Weighted clusters for the spin-1/2 Heisenberg model in a field on the anisotropic triangular lattice, J = (0.8, 1), h = 2.5

Spins 1/2 sit on the infinite anisotropic triangular lattice. Its 2D cell has one site (A), and A(0,1) is A shifted by (0,1) cells. Each cell's three bonds form two symmetry classes:
class 1, J₁ = 0.8: A–A(0,1), A–A(1,−1) (making a connected net)
class 2, J₂ = 1: A–A(1,0) (making chains)
H = Σ J Sᵢ·Sⱼ − h Σ Sᶻᵢ counts each bond once, with h = 2.5 and ħ = 1. Bound the ground-state energy per site, e.

Bounds are rounded outwards (lower ones down, upper ones up), and a tiny safety margin can shift even round values. Unless stated otherwise, gaps and percentages come from the printed numbers.

Let c₁, c₂ be the means of ⟨S·S⟩ over each class and m that of ⟨Sᶻ⟩ over the sites. Then e = 1.6 c₁ + c₂ − 2.5 m. Let each bond take the field (25/52)|J| from each end. One bond splits by its total Sᶻ, with levels −0.6, 0.2, −12/65, 38/65 in class 1; −0.75, 0.25, −3/13, 19/26 in class 2. Term by term, e ≥ −2 × 0.6 − 0.75 = −1.9500.

Any state bounds e from above. These repeat a unit along the given cell vectors, perhaps with commuting or disjoint gates on top, so that interval arithmetic can evaluate them on the infinite lattice.
optimized unit | repeated by | e ≤
three unentangled spins | (1,1) (1,−2) | −0.7256
three spins with 9 commuting gates exp(−iθSᶻSᶻ), one a bond, in local axes | (1,1) (1,−2) | −0.7849
one 12-site cluster | (3,−3) (2,2) | −0.7779
one 12-site cluster joined by two 4-site gates | (3,−3) (2,2) | −0.7954

For Anderson's cluster bound, spread one cell's total couplings, 1.6 for c₁, 1 for c₂ and −2.5 for m, over the matching terms in a cluster, to make an operator W. Averaged over its symmetry copies, ⟨W⟩ = e in the ground state, so e ≥ λ for its lowest eigenvalue λ. The weights can be tuned, and other terms added with weights that cancel over equivalent places, since neither changes that average. These are six of 48 clusters tried with tuned weights, each the best trade-off of bound and simplicity in its size range, except V, picked as a weaker contrast:
I, a triangle with two of its nine neighbours: A, A(1,0), A(0,1), A(1,1), A(−1,1)
II, A with its six neighbours: A, A(1,0), A(−1,0), A(0,1), A(0,−1), A(1,−1), A(−1,1)
III, a triangle with six of its nine neighbours: A, A(1,0), A(0,1), A(1,1), A(−1,1), A(0,2), A(−1,2), A(−1,0), A(2,0)
IV, a triangle with its nine neighbours: A, A(1,0), A(0,1), A(1,−1), A(1,1), A(−1,1), A(0,−1), A(2,−1), A(−1,0), A(2,0), A(0,2), A(−1,2)
V, a class-2 bond with its eight neighbours and two further sites: A, A(1,0), A(0,1), A(1,−1), A(−1,0), A(2,0), A(−2,0), A(3,0), A(0,−1), A(1,1), A(−1,1), A(2,−1)
VI, a class-1 bond with its eight neighbours and four further sites: A, A(0,1), A(1,0), A(−1,1), A(1,−1), A(−1,2), A(−1,0), A(1,1), A(0,−1), A(0,2), A(2,−1), A(−2,2), A(2,0), A(−2,1)

The table has certified lower bounds on e, with the number of free weights in brackets. The gap is from a row's best bound to the best trial state's energy, relative to that energy's magnitude, 0.7954.
cluster | sites | bonds by class | equal weights | tuned weights | added pair terms | added three-site terms | gap | seconds
I | 5 | 4+3 | −1.0208 | −0.9182 (4) | −0.9122 (8) | −0.9057 (16) | 14% | 0.2
II | 7 | 8+4 | −1.0041 | −0.8788 (4) | −0.8777 (8) | −0.8764 (19) | 10% | 0.5
III | 9 | 10+6 | −0.9466 | −0.8562 (11) | −0.8495 (33) | −0.8414 (128) | 5.8% | 2
IV | 12 | 16+8 | −0.9251 | −0.8418 (17) | −0.8337 (67) | not run | 4.8% | 6
V | 12 | 12+9 | −1.0013 | −0.8466 (9) | −0.8401 (33) | −0.8322 (158) | 4.6% | 25
VI | 14 | 19+10 | −0.9072 | −0.8345 (19) | −0.8287 (89) | not run | 4.2% | 40
On VI, tuned weights close 65% of the gap from −0.9072 and added pair terms 5.2%.

Number the sites of V from 1 to 12. Each row's terms share its weight evenly.
for | terms | equal weight | mean in a ground state of that W | tuned weight
c₁ | 1–3, 1–4, 2–3, 2–4 | 8/15 | −0.349 | 0.826
c₁ | 1–9, 1–11, 2–10, 2–12 | 8/15 | 0.042 | 0.577
c₁ | 5–9, 5–11, 6–10, 6–12 | 8/15 | −0.210 | 0.197
c₂ | 1–2 | 1/9 | 0.174 | 0.334
c₂ | 1–5, 2–6 | 2/9 | −0.370 | 0.28
c₂ | 3–10, 3–11, 4–9, 4–12 | 4/9 | −0.002 | 0.38
c₂ | 5–7, 6–8 | 2/9 | −0.164 | 0.006
m | 1, 2 | −5/12 | 0.020 | −1.186
m | 3, 4 | −5/12 | 0.192 | −0.557
m | 5, 6 | −5/12 | −0.032 | −0.22
m | 7, 8 | −5/12 | 0.466 | −0.002
m | 9, 10, 11, 12 | −5/6 | 0.427 | −0.535
Equal weights let m be −0.032 on site 5 but 0.466 on the equivalent site 7. Tuning gives these two terms the weights −0.11 and −0.0010, and both means become 0.243 in a mixture of the tuned W's lowest states. For total Sᶻ = 1, 2, 3, 4, 5, W's lowest levels are −0.8449, −0.8466, −0.8466, −0.8463, −0.8242, and no other sector goes below the least of them. With these rounded weights, interval Cholesky factorization proves W ≥ −0.8466, so e ≥ −0.8466.

That optimum still tells apart operators that the lattice makes equivalent. Added terms equalize the sets (a), (b) and (c) in turn, each the best of up to four tried, using five of the 24 further free weights.
set | added terms | mean just before its turn | weight
(a) | SˣSˣ + SʸSʸ on 1–10, 1–12, 2–9, 2–11 | 0.081 | −0.121
(a) | SˣSˣ + SʸSʸ on 3–5, 3–6, 4–5, 4–6 | 0.120 | 0.133
(a) | SˣSˣ + SʸSʸ on 7–9, 7–11, 8–10, 8–12 | 0.102 | −0.012
(b) | SˣSˣ + SʸSʸ on 3–4 | 0.091 | −0.055
(b) | SˣSˣ + SʸSʸ on 9–11, 10–12 | 0.151 | 0.055
(c) | Sᶻ₁Sᶻ₆, Sᶻ₂Sᶻ₅ | 0.035 | 0.043
(c) | Sᶻ₂Sᶻ₈, Sᶻ₁Sᶻ₇ | 0.049 | 0.023
(c) | Sᶻ₉Sᶻ₁₂, Sᶻ₁₀Sᶻ₁₁ | 0.020 | −0.066
The twelve earlier weights are now 0.806, 0.562, 0.232, 0.302, 0.307, 0.381, 0.01, −1.172, −0.551, −0.264, −0.014, −0.499. With this rounding, W ≥ −0.8423, so e ≥ −0.8423, a gain of 0.0043. With unrounded weights, the three steps bring 42.4%, 41.3% and 16.3% of the gain. The table's −0.8401 comes from a separate certificate, with all 33 free weights tuned to seven decimals.

The best lower bound is the table's entry for VI with added pair terms, whose certificate isn't printed. So −0.8287 ≤ e ≤ −0.7954, which is 0.0698 to 0.1031 below the unentangled state's −0.7256. Diagonalizing 16 sites with periods (4,−4) (2,2) gives an uncertified −0.8067.
uncertified mean | optimum of cluster VI | best trial state | difference × coefficient in e
c₁ | −0.0515 | −0.0415 | 0.0160
c₂ | −0.1357 | −0.0951 | 0.0406
m | 0.2442 | 0.2535 | −0.0233
The last column adds up to 0.0333, which is cluster VI's gap.

Retuning cluster IV, without added terms, at other values of h gives these bounds, beside its uncertified means:
h | e ≥ | c₁ | c₂ | m
1 | −0.5936 | −0.10 | −0.34 | 0.09
1.5 | −0.6532 | −0.10 | −0.26 | 0.16
2 | −0.7370 | −0.09 | −0.24 | 0.18
3 | −0.9789 | 0.01 | −0.05 | 0.32
3.5 | −1.1455 | 0.05 | −0.02 | 0.34
4.5 | −1.6001 | 0.25 | 0.25 | 0.50
Used as a trial state at another h, the original ground state has energy e + (−m)(h − 2.5), which can't be below that row's bound. Since e ≤ −0.7954, h = 3.5 gives m ≤ (−1.1455 + 0.7954)/(−1) ≤ 0.351 and h = 1.5 gives m ≥ (−0.6532 + 0.7954)/1 ≥ 0.142.